Closed-form bounds for a C₂₁H₁₅ radical with four hexagons in the Hubbard model

The molecule is C₂₁H₁₅, with the SMILES [CH2]c1ccc2c(-c3ccccc3)cc3ccccc3c2c1. Its 21 carbons, numbered in that order, have one π orbital each, and the 24 bonds are 1–2–…–12, 13–14–…–21, 2–21, 5–20, 6–13, 7–12 and 14–19. The Hamiltonian is H = −t Σ hᵢⱼ + U Σ nᵢ↑nᵢ↓, where hᵢⱼ = Σσ (c†ᵢσ cⱼσ + h.c.) hops along a bond. Here t = 1 and U = 2.4, so energies are in units of t.

We bracket E₀, the lowest energy of this finite lattice model with 21 π electrons, from the bond graph and its spectrum. Working figures are rounded, while bounds come from interval arithmetic.

Bounds are rounded outwards (lower ones down, upper ones up), and working figures to the nearest. Gaps and percentages come from the printed bounds.

The graph is bipartite, with the 11 atoms 1, 3, 5, 7, 9, 11, 13, 15, 17, 19 and 21 on one sublattice and 10 on the other, so by Lieb's theorem the ground state has spin 1/2. Its adjacency matrix A has one zero eigenvalue, and the others are ±x, where y = x² solves y¹⁰ − 24y⁹ + 242y⁸ − … + 196 = 0. So x = 2.5080, 2.1198, 2.0073, 1.6497, 1.3658, 1.2315, 1.0808, 1, 0.7694 and 0.5685. Dropping the repulsion gives E₀ ≥ −2Σx ≥ −28.602.

At half filling the repulsion equals 1.2Σ(nᵢ − 1)². Give each atom all of its repulsion and half of each hop. Its d neighbours act as one orbital with hopping √d/2, so that star's lowest energy is 0.6 − √(0.36 + d). With one of degree 1, 13 of degree 2 and seven of degree 3, E₀ ≥ −0.5662 − 13×0.9363 − 7×1.2331 = −21.3698.

Langer and Mattis's bound splits H − 12.6 by spin, into two copies of Tσ + 0.6Σsᵢ(nᵢσ − ½), where Tσ is one spin's hopping and sᵢ = 2nᵢ,−σ − 1 = ±1 is conserved. With s the diagonal matrix of those signs, each is at least −½tr√(A² + 0.36 − 0.6(As + sA)). Changing sign on one sublattice reverses only the last term, so by concavity it can be dropped:
E₀ ≥ 12.6 − tr√(A² + 0.36) ≈ 12.6 − 2(2.5788 + 2.2031 + 2.0951 + 1.7554 + 1.4918 + 1.3699 + 1.2362 + 1.1662 + 0.9757 + 0.8266) − 0.6 = −19.3976, and the certified bound is E₀ ≥ −19.398.

Counting closed walks avoids the eigenvalues. From tr A² = 48, Jensen's inequality gives E₀ ≥ 12.6 − 21√(16/7 + 0.36) ≥ −21.558. The graph has 24 bonds, 34 two-bond paths, 48 three-bond paths, seven three-armed stars and four 6-cycles, so tr A⁴ = 2×24 + 4×34 = 184 and tr A⁶ = 2×24 + 12×34 + 6×48 + 12×7 + 12×4 = 876. The Gauss rule with these moments of y = x² has nodes at the roots of 390y² − 2391y + 2048, 1.0294 and 5.1014, with weights 14.5209 and 6.4791. It can only overestimate √(y + 0.36), whose fourth derivative is negative, so E₀ ≥ −19.658, which recovers 88% of the 2.160 that Jensen lost.

For upper bounds, let the two spins fill the negative levels of −A with opposite staggered potentials ±Δ. At Δ = 0.5, with ω = √(x² + Δ²), each eigenvalue ±x contributes −x²/ω to the hopping energy and Δ/ω to the total staggered moment.

x | eigenvalues | ω | x²/ω | Δ/ω
2.5080 | 2 | 2.5574 | 2.4596 | 0.1955
2.1198 | 2 | 2.1780 | 2.0632 | 0.2296
2.0073 | 2 | 2.0686 | 1.9478 | 0.2417
1.6497 | 2 | 1.7238 | 1.5788 | 0.2901
1.3658 | 2 | 1.4544 | 1.2826 | 0.3438
1.2315 | 2 | 1.3291 | 1.1411 | 0.3762
1.0808 | 2 | 1.1909 | 0.9809 | 0.4199
1.0000 | 2 | 1.1180 | 0.8945 | 0.4472
0.7694 | 2 | 0.9176 | 0.6451 | 0.5449
0.5685 | 2 | 0.7571 | 0.4269 | 0.6604
0.0000 | 1 | 0.5000 | 0.0000 | 1.0000

The hopping energy is −26.8410, and the moment per atom is m = 0.40470. Each atom's double occupancy is (1 − mᵢ²)/4, and uneven moments only lower the total, so this spin-density wave's repulsion is at most 12.6(1 − m²) ≈ 10.5363, and E₀ ≤ −16.304. A self-consistent unrestricted determinant reaches −16.421, with |n↑ − n↓| = 0.77 (1), 0.46 (21), 0.42 (13), 0.41 (3), 0.38 (4), 0.34 (15), 0.33 (18), 0.31 (2, 6, 17), 0.30 (16), 0.29 (5, 8, 12), 0.28 (10, 20), 0.26 (9, 11, 19), 0.24 (14) and 0.23 (7) on the atoms in brackets.

A product of singlets puts the six-electron ground state on the hexagons {2, 3, 4, 5, 20, 21}, {7, 8, 9, 10, 11, 12} and {14, 15, 16, 17, 18, 19} (at most −4.9928 each) and the two-electron one on 6–13 (1.2 − √5.44 = −1.1324), and leaves one electron on atom 1. The other five bonds average to zero, so E₀ ≤ −16.110.

With the unrestricted determinant, −19.398 ≤ E₀ ≤ −16.421, a gap of 18% of that state's binding energy from separate atoms. The ground state is also a trial state at any other U′, with energy E₀ + (U′ − 2.4)D, where D = Σ⟨nᵢ↑nᵢ↓⟩. Langer and Mattis's bound is −28.602 at U′ = 0 and −11.118 at U′ = 7, so (−11.118 + 16.421)/4.6 ≤ D ≤ (−16.421 + 28.602)/2.4. The mean double occupancy D/21 therefore lies between 0.054 and 0.242.